Cutting a C₂₃H₁₇ radical with four hexagons into fragments: lower bounds in the extended Hubbard model

The molecule is C₂₃H₁₇, with the SMILES [CH2]c1cccc(C=Cc2c3ccccc3cc3ccccc23)c1. Its 23 carbons, numbered in that order, have one π orbital each, and the 26 bonds are 1–2–…–22, 2–23, 6–23, 9–22, 10–15 and 17–22. The Hamiltonian is H = −t Σ hᵢⱼ + U Σ nᵢ↑nᵢ↓ + V Σ (nᵢ − 1)(nⱼ − 1), where hᵢⱼ = Σσ (c†ᵢσ cⱼσ + h.c.) hops along a bond. Here t = 1, U = 4 and V = 1.5 on the bonds, so energies are in units of t.

We bound E₀, the lowest energy of this finite lattice model with 23 π electrons, using interacting pieces of at most six atoms.

Bounds are rounded outwards (lower ones down, upper ones up, after a tiny safety margin that can shift even round values). Gaps and percentages come from the printed numbers.

From above, the best determinant found gives −16.496 and a matrix-product state of bond dimension 300 gives E₀ ≤ −18.822, with a hopping energy of −28.0. For a lower bound, put xᵢ = nᵢ − 1 and qᵢ = xᵢ²/2. Since Σxᵢ = 0, the on-site terms equal 4Σqᵢ. If H is cut into pieces, E₀ is at least the sum of their lowest eigenvalues, each taken over all electron numbers N and spins S (Anderson's bound).

Start with the bonds. Each term is shared equally among those of the 26 pieces that contain it. Like pieces share a row.

piece | how many | N, S | energy ≥
−h₁₂ + 4q₁ + (4/3)q₂ + (3/2)x₁x₂ | 1 | 2, 0 | −1.5001
−h₂₃ + (4/3)q₂ + 2q₃ + (3/2)x₂x₃ | 12 | 2, 0 | −1.9185
−h₃₄ + 2(q₃ + q₄) + (3/2)x₃x₄ | 9 | 2, 0 | −1.7656
−h₉,₁₀ + (4/3)(q₉ + q₁₀) + (3/2)x₉x₁₀ | 4 | 2, 0 | −2.0851

So E₀ ≥ −1.5001 − 12×1.9185 − 9×1.7656 − 4×2.0851 = −48.7529. The pieces' ground states disagree: ⟨q₂⟩ is 0.180 in {1, 2} but 0.240 in {2, 23} (the symmetry-averaged trial state has 0.181). Moving a little of a term to the piece where it contributes the higher energy raises the sum.

The next table tunes the shares, then adds a free-electron piece that spans the whole graph (its minimum is −Σ|one-electron levels|), and then lets overlapping pieces trade terms Sᵢ·Sⱼ, xᵢxⱼ and longer hops that cancel in the sum. A piece that lies inside a larger one is dropped. A linking piece is a bond that those rings miss, with its neighbours if that makes at most six.

pieces | how many | atoms in each | equal | tuned | free piece | trades | gap/hopping energy | seconds
bonds | 26 | 2 | −48.76 | −48.62 | −30.00 | −30.00 | 40% | 4.4
stars (an atom and its neighbours) | 22 | 3–4 | −26.67 | −22.74 | −22.71 | −22.54 | 13% | 4.9
connected triples | 36 | 3 | −29.78 | −26.47 | −24.48 | −24.23 | 19% | 6.0
hexagons with linking pieces | 8 | 4–6 | −24.50 | −22.51 | −22.01 | −21.55 | 9.7% | 24
connected sets of four | 56 | 4 | −30.01 | −22.40 | −22.38 | −21.36 | 9.1% | 60
bonds with all their neighbours | 25 | 4–6 | −26.51 | −21.92 | −21.90 | −20.67 | 6.6% | 48

For the bonds with all their neighbours, the three steps remove 60%, 0.3% and 16% of the equal shares' gap. The connected sets of four end above the hexagons with linking pieces, although the latter have up to six atoms.

Here is a whole certificate on the hexagons with linking pieces, with the shares from the column “free piece” rounded. One piece is left with no terms. Copies are images under the symmetry (10↔22, 11↔21, 12↔20, 13↔19, 14↔18, 15↔17). A piece's slack is its mean in the symmetry-averaged trial state less its bound.

piece | copies | N, S | energy ≥ | slack
−h₁₂ − 0.6h₂₃ − 0.8h₂,₂₃ + 4q₁ + 3.9q₂ + 0.1q₃ + 0.4q₂₃ + 1.5x₁x₂ + 0.9x₂x₃ + 0.8x₂x₂₃ | 1 | 3, 1/2 or 5, 1/2 | −1.905 | 0.168
−0.4(h₂₃ + h₅₆) − 0.2h₂,₂₃ − (h₃₄ + h₄₅) − 0.3h₆,₂₃ + 0.1(q₂ + q₆) + 3.9(q₃ + q₅) + 4q₄ + 2.7q₂₃ + 0.6x₂x₃ + 0.7(x₂x₂₃ + x₅x₆) + 1.5(x₃x₄ + x₄x₅) + 0.5x₆x₂₃ | 1 | 6, 0 | −2.588 | 0.241
−0.6h₅₆ − 0.9h₆₇ − 0.7h₆,₂₃ − 0.3h₇₈ + 0.1q₅ + 3.9(q₆ + q₇) + 1.1q₈ + 0.9q₂₃ + 0.8x₅x₆ + 1.5x₆x₇ + x₆x₂₃ + 1.4x₇x₈ | 1 | 5, 1/2 | −1.939 | 0.311
−0.5h₇₈ − 0.7h₈₉ − 0.4(h₉,₁₀ + h₉,₂₂) + 0.1q₇ + 2.9q₈ + 4q₉ + q₁₀ + q₂₂ + 0.1x₇x₈ + 1.5x₈x₉ + 1.4(x₉x₁₀ + x₉x₂₂) | 1 | 5, 1/2 | −1.510 | 0.404
−0.2(h₁₀,₁₅ + h₁₇,₂₂) − 0.4(h₁₅,₁₆ + h₁₆,₁₇) + 0.3(q₁₀ + q₂₂) + 1.6(q₁₅ + q₁₇) + 4q₁₆ + 0.1(x₉x₁₀ + x₉x₂₂) + 0.2(x₁₀x₁₅ + x₁₇x₂₂) + 1.5(x₁₅x₁₆ + x₁₆x₁₇) | 1 | 6, 0 | −0.833 | 0.382
−0.6h₁₀,₁₁ − 0.2h₁₀,₁₅ − 0.9h₁₁,₁₂ − (h₁₂,₁₃ + h₁₃,₁₄) − 0.5h₁₄,₁₅ + 2.7q₁₀ + 4(q₁₁ + q₁₂ + q₁₃ + q₁₄) + 2.4q₁₅ + 1.5(x₁₀x₁₁ + x₁₁x₁₂ + x₁₂x₁₃ + x₁₃x₁₄ + x₁₄x₁₅) + 1.3x₁₀x₁₅ | 2 | 6, 0 | −3.140 | 0.492
−0.1(h₆₇ + h₁₁,₁₂ + h₂₀,₂₁) − 0.2h₇₈ − 0.3h₈₉ − 0.6(h₉,₁₀ + h₉,₂₂ + h₁₀,₁₅ + h₁₅,₁₆ + h₁₆,₁₇ + h₁₇,₂₂) − 0.4(h₁₀,₁₁ + h₂₁,₂₂) − 0.5(h₁₄,₁₅ + h₁₇,₁₈) | 1 | free | −7.001 | 0.743

So E₀ ≥ −1.905 − 2.588 − 1.939 − 1.510 − 0.833 − 2×3.140 − 7.001 = −22.056. The slacks of all copies add up to 3.233, which is this certificate's gap up to rounding, and 30% of that lies in the piece on {10, 11, 12, 13, 14, 15} and its image. The best entry in the table of all the cuts gives −20.67 ≤ E₀ ≤ −18.822.